Quantum Max Cut on a graph with 7 vertices and 9 edges

On 7 qubits, hᵢⱼ = (1 − SWAPᵢⱼ)/2 projects on a singlet. Bound the top eigenvalue λ of Σ hᵢⱼ over the 9 edges 1–2, 2–3, 3–4, 3–6, 3–7, 4–5, 5–6, 5–7, 6–7.

Bounds are rounded outwards (lower ones down, upper ones up). Percentages come from the printed bounds, and the share of λ that the matching achieves is rounded down.

Any state's score bounds λ from below. A maximum cut, {1,3,5} | {2,4,6,7}, misses 6–7, and scores 8/2 as a product state. Singlets on the matching 2–3, 4–5, 6–7 leave 1/4 on the other edges, and score 3 + 6/4 = 4.5.

From above, a star of d edges has Σh ≤ (d+1)/2, so the positive parts of 2⟨h⟩ − 1 form a fractional matching. Its dual, yᵢ + yⱼ ≥ 1 with y = 1 on {2} and 1/2 on {3…7} (0 elsewhere), gives λ ≤ (9 + 3.5)/2 = 6.25.

Squares of Hermitian operators are nonnegative, and expand by h² = h and {hᵢⱼ, hᵢₖ} = (hᵢⱼ + hᵢₖ − hⱼₖ)/2.
  (7 − 6h₁₂ − 3h₂₃)² = 49 − 39h₁₂ − 24h₂₃ − 9h₁₃, weight 1
  (4 − h₂₃ − 2(h₃₄ + h₃₆ + h₃₇))² = 16 − 4h₂₃ − 7(h₃₄ + h₃₆ + h₃₇) − (h₂₄ + h₂₆ + h₂₇) − 2(h₄₆ + h₄₇ + h₆₇), weight 4
  (3 − 2(h₃₄ + h₄₅))² = 9 − 6(h₃₄ + h₄₅) − 2h₃₅, weight 2
  (2 − (h₄₅ + h₅₆ + h₅₇))² = 4 − 2(h₄₅ + h₅₆ + h₅₇) − 0.5(h₄₆ + h₄₇ + h₆₇), weight 14
  (3 − 2(h₃₆ + h₃₇ + h₆₇))² = 9 − 6(h₃₆ + h₃₇ + h₆₇), weight 2
  (3 − 2(h₅₆ + h₅₇ + h₆₇))² = 9 − 6(h₅₆ + h₅₇ + h₆₇), weight 2
The weighted sum is ≥ 0, with constant 49 + 4×16 + 2×9 + 14×4 + 2×9 + 2×9 = 223. Dropping non-edges, each coefficient of −h should reach 40:
  1–2: 39, short by 1
  2–3: 24 + 4×4 = 40
  3–4: 4×7 + 2×6 = 40
  3–6, 3–7: 4×7 + 2×6 = 40
  4–5: 2×6 + 14×2 = 40
  5–6, 5–7: 14×2 + 2×6 = 40
  6–7: 4×2 + 14×0.5 + 2×2×6 = 39, short by 1
Since h ≤ 1, λ ≤ (223 + 2)/40 = 5.625.

Diagonalization certifies 5.34413 ≤ λ ≤ 5.34414. Measured from the lower end, the stars are 17% off and these squares 5.3%. At level k of a hierarchy, a semidefinite program finds the best sum of squares of degree-k polynomials in Paulis or swaps:
  Pauli level 1 (16 moments): λ ≤ 7.5001, 40% off
  swap level 1 (81 moments): λ ≤ 5.3703, 0.49% off
  Pauli level 2 (81 moments): λ ≤ 5.3519, 0.15% off
  swap level 2 (141 moments, 0.8 s): λ ≤ 5.34414, <0.001% off

Uncertified ⟨h⟩ at swap level 1 (in brackets, the top eigenstate), for one edge of each symmetry class: 0.94 (0.95) on 1–2, 0.47 (0.45) on 2–3, 0.69 (0.65) on 3–4, 0.60 (0.65) on 3–6, 0.73 (0.67) on 4–5, 0.60 (0.67) on 5–6, 0.14 (0.00) on 6–7. The relaxation puts 7.594 on the 21 pairs within {1…7}, where a total spin ≥ 1/2 allows (7 − 1)(7 + 3)/8 = 7.5. That constraint alone gives 5.3489, closing 82% of the gap.

Total spin 7/2 scores 0. For each lower total spin S, the top eigenvalue, and its bound from swap level 1 with ⟨hS²⟩ = S(S+1)⟨h⟩ imposed:
  S = 5/2, irrep [6,1], dimension 7 − 1 = 6: x/2 ≈ 2.779, where x⁴ − 12x³ + 47x² − 66x + 21 = 0; bound 2.779
  S = 3/2, irrep [5,2], dimension 21 − 7 = 14: 4.536; bound 4.552
  S = 1/2, irrep [4,3], dimension 35 − 21 = 14: x/2 ≈ 5.344, where x⁴ − 28x³ + 279x² − 1162x + 1685 = 0; bound 5.347
Only S = 1/2 has a bound reaching λ.

By the printed squares alone, the matching achieves 4.5/5.625 ≥ 80.0% of λ.